Completing the square for H₈⁷⁺ as a centred hexagonal pyramid

Nucleus 1 (charge 1) is at (0,0,0); nuclei 2–7 (charge 1) are at height z = 0, 1.2 from the z axis, at azimuths 0°, 60°, …, 300°; nucleus 8 (charge 1) is at (0,0,0.72). They are held fixed. An electron in ℝ³, at distances r₁, …, r₈ from them, has H = −½Δ − 1/r₁ − … − 1/r₈ in atomic units. We bound its ground energy E from below by an inequality that holds point by point.

Bounds are rounded outwards (lower ones down, upper ones up). Gaps, and the percentages of them closed, come from the printed numbers.

For any real vector field F, ‖∇ψ + Fψ‖² ≥ 0 shows that E is at least the infimum of W = V + ½div F − ½|F|², V being H's potential. With unit vectors uᵢ pointing away from the nuclei, div uᵢ = 2/rᵢ. So F = u₁ + u₂ + u₃ + u₄ + u₅ + u₆ + u₇ + u₈ cancels V exactly, but reaches |F| = 8 far away and proves only E ≥ −32.

The point group C₆v makes the sites within {2–7} equivalent. The distances are
site | to 1 | to 2 | to 3 | to 4 | to 5 | to 6 | to 7 | to 8
1 | 0 | 1.2 | 1.2 | 1.2 | 1.2 | 1.2 | 1.2 | 0.72
2 | 1.2 | 0 | 1.2 | 2.08 | 2.4 | 2.08 | 1.2 | 1.40
8 | 0.72 | 1.40 | 1.40 | 1.40 | 1.40 | 1.40 | 1.40 | 0

Keep those cusps but let F = Σ fᵢuᵢ weaken with tᵢ = rᵢ/(rᵢ + 1.2). Then V + ½div F = Σ [(fᵢ − Zᵢ)/rᵢ + ½uᵢ·∇fᵢ], Zᵢ being the charges. Tuning the coefficients, and then searching among round ones nearby, gives
f₁ = 1 − 0.4t₁ + 1.1t₁² + 1.9t₁(t₂+t₃+t₄+t₅+t₆+t₇) + 1.4t₁t₈,
f₂ = 1 − 2.6t₂ − 3.8t₂² + 1.2t₂t₁ + 0.7t₂(t₃+t₇) + 0.5t₂(t₄+t₆) − 0.5t₂t₅ + 0.4t₂t₈,
f₈ = 1 − 1.1t₈ − 3t₈² + 2.1t₈t₁ + 0.2t₈(t₂+t₃+t₄+t₅+t₆+t₇),
and the others by symmetry. Far away every t is 1, so Σ fᵢ = 14.5 + 6×(−1.9) + 0.2 = 3.3 and W = −5.445. At some nearer points, in floating point, with W from the two rounded columns before it:
point | all tᵢ | all fᵢ | V + ½div F | ½F² | W
centroid | 0.07 0.50 0.50 0.50 0.50 0.50 0.50 0.34 | 1.41 −0.67 −0.67 −0.67 −0.67 −0.67 −0.67 0.52 | −6.047 | 0.172 | −6.219
midway 1–8 | 0.23 0.51 0.51 0.51 0.51 0.51 0.51 0.23 | 2.38 −0.64 −0.64 −0.64 −0.64 −0.64 −0.64 0.84 | −6.021 | 0.101 | −6.122
midway 1–2 | 0.33 0.33 0.46 0.57 0.60 0.57 0.46 0.44 | 3.09 0.21 −0.35 −0.84 −0.93 −0.84 −0.35 0.51 | −5.803 | 0.598 | −6.401
midway 2–3 | 0.46 0.33 0.33 0.57 0.64 0.64 0.57 0.51 | 4.11 0.27 0.27 −0.77 −1.03 −1.03 −0.77 0.46 | −5.142 | 1.173 | −6.315
midway 2–8 | 0.37 0.37 0.48 0.58 0.60 0.58 0.48 0.37 | 3.35 0.09 −0.39 −0.85 −0.94 −0.85 −0.39 0.70 | −5.582 | 0.924 | −6.506
At a nucleus W stays finite, but can depend on the direction of approach: −6.18 ± 0.06 at 1, −5.74 ± 0.62 at 2 and −5.73 ± 0.62 at 8. The lowest value that a search finds is −6.574, at the distances 0.83, 1.8, 1.8, 1.5, 0.96, 0.96, 1.5, 0.60 from the nuclei. Points prove nothing between them, so interval arithmetic covers space, up to symmetry, with about 100000 boxes, and proves W ≥ −6.58 in all of them and beyond. Hence E ≥ −6.58.

W is concave in the coefficients, so tuning them is a convex problem. The proved floors below come from unrounded coefficients, tuned with a penalty on their size and a margin far away to spare boxes; the last column is the optimum without those, on sample points and uncertified. If ten million boxes give no proof, the penalty is raised, and the table counts only the last try. Gaps are measured from the top of −6.3831 ≤ E ≤ −6.3815, which 17 Sturmian shells give in 2.8 s.
terms in fᵢ | coefficients | E ≥ | gap/(−E) | boxes | time | optimum
tᵢ | 3 | −8.44 | 32% | 2000 | 0.5 s | −8.41
up to tᵢ² | 6 | −7.98 | 25% | 6000 | 0.4 s | −7.93
up to tᵢ⁴ | 12 | −6.94 | 8.8% | 50000 | 0.6 s | −6.88
up to tᵢ², tᵢtⱼ | 15 | −6.49 | 1.7% | 1000000 | 8.8 s | −6.46
up to tᵢ³, tᵢtⱼ | 18 | −6.445 | 1.0% | 10000000 | 67 s | −6.440
up to tᵢ⁴, tᵢtⱼ, tᵢ²tⱼ, tᵢtⱼ² | 39 | −6.416 | 0.54% | 3000000 | 24 s | −6.390

From the optimum −7.93, two more powers of tᵢ close 68% of the gap, and the products tᵢtⱼ instead close 95%. Leaving out one product and its symmetric partners lowers the optimum −6.46 to −6.54 for t₁t₂ (1.2 apart) and −6.51 for t₁t₈ (0.72 apart), but widens the fourth row's optimal gap by under a fifth for t₂t₃ (1.2 apart), t₂t₄ (2.08 apart), t₂t₅ (2.4 apart) or t₂t₈ (1.40 apart).